Building a superpotential for the Tietz potential, one function at a time

In the continuum in three dimensions, H = −½∇² + V(r) in atomic units, with V(r) = −60/(r(1 + 2r)²). Bound the lowest level E with ℓ = 2 by factorizing H. Errors are relative to the binding energy.

Bounds are rounded outwards (lower ones down, upper ones up). Errors come from the printed numbers, unless stated otherwise.

For ℓ = 2 and any φ(r), let A = d/dr − 3/r + φ. On reduced radial functions H = ½A†A + L, where L = V + ½(φ′ + 6φ/r − φ²), so E ≥ inf L (Barta), as A†A ≥ 0. If the solution of Au = 0 has a finite norm and energy, it gives the upper bound ⟨L⟩. Maximizing inf L is a convex problem. Of 27 candidate terms, each step adds the one that does best and can be rounded and proved in interval arithmetic, with near ties going to the shorter formula. A few of the others, picked by rank, are compared with it, using unrounded and uncertified optima. The tables give each step's bounds, L at a few radii, and the time to round and prove the lower bound. Errors are measured from the middle of the node count's interval.

1. Alone, 1/(0.5 + r) leaves an error of 13%. Using e^(−2r) instead would make it 1.7 times as large, and using 1/√r instead would make it 3.5 times as large. With φ = 11.36/(0.5 + r), L = 34.08/(r(0.5 + r)) − 70.2048/(0.5 + r)² − 60/(r(1 + 2r)²) ≥ −53.8, tightest at r ≈ 0.17. Here u = r³ (0.5 + r)^(−11.36).
2. Adding r/√(0.25 + r²) removes 98% of the error. That gain would be 98% as large with a constant, 78% with e^(−2r) and under 1% with 1/r. With φ = 10.16/(0.5 + r) + 5.464r/√(0.25 + r²), L = 19.124/√(0.25 + r²) + 30.48/(r(0.5 + r)) − 14.927648r²/(0.25 + r²) − 55.51424r/((0.5 + r)√(0.25 + r²)) − 56.6928/(0.5 + r)² − 60/(r(1 + 2r)²) − 2.732r²/(0.25 + r²)^(3/2) ≥ −47.84, tightest at r ≈ 0.14 and 0.35. Here u = r³ (0.5 + r)^(−10.16) exp(−5.464√(0.25 + r²)).
3. Adding a constant removes 72% of the error. That gain would be 97% as large with r/√(0.01 + r²), 79% with 1/(0.1 + r) and under 1% with 1/r. With φ = 7.4/(0.5 + r) + 1.95r/√(0.25 + r²) + 5.232, L = 15.696/r − 13.686912 + 6.825/√(0.25 + r²) − 10.2024r/√(0.25 + r²) + 22.2/(r(0.5 + r)) − 38.7168/(0.5 + r) − 1.90125r²/(0.25 + r²) − 14.43r/((0.5 + r)√(0.25 + r²)) − 31.08/(0.5 + r)² − 60/(r(1 + 2r)²) − 0.975r²/(0.25 + r²)^(3/2) ≥ −47.735, tightest at r ≈ 0.10 and 0.26.
4. Adding e^(−2r) removes 97% of the error. That gain would be 99.8% as large with r e^(−4r²). With φ = 8.01/(0.5 + r) − 0.88r/√(0.25 + r²) + 8.3313 − 4.35011e^(−2r), φ′ = −8.01/(0.5 + r)² − 1.76/(1 + 4r²)^(3/2) + 8.70022e^(−2r) and L ≥ −47.6959, tightest at r ≈ 0.071, 0.17 and 0.35.

A validated node count gives −47.6947853 < E < −47.6947851.
step | lower | error | upper | error | L(0.06) | L(0.13) | L(0.2) | L(0.31) | L(0.5) | time
1 | −53.8 | 13% | −46.96 | 1.5% | −6.8 | −51.5 | −52.9 | −45.0 | −32.0 | 7 ms
2 | −47.84 | 0.30% | −47.69419 | 0.0012% | −44.96 | −47.83 | −47.75 | −47.81 | −47.34 | 30 ms
3 | −47.735 | 0.084% | −47.69448 | 0.00064% | −47.598 | −47.723 | −47.718 | −47.713 | −47.097 | 60 ms
4 | −47.6959 | 0.0023% | −47.6947836 | 3.4×10⁻⁶% | −47.6954 | −47.6955 | −47.6956 | −47.6955 | −47.6727 | 0.1 s

Refitting without one term multiplies the final unrounded error by 400 (1/(0.5 + r)), 11 (r/√(0.25 + r²)), 92 (a constant) and 38 (e^(−2r)). At step 4 the dual optimum (uncertified), the lowest-energy distribution that these terms can't rule out, puts probabilities 0.066, 0.634 and 0.300 at r ≈ 0.0708, 0.172 and 0.347. Its ⟨r⟩ ≈ 0.218 and ⟨V⟩ ≈ −183 compare with the true 0.218 and −184.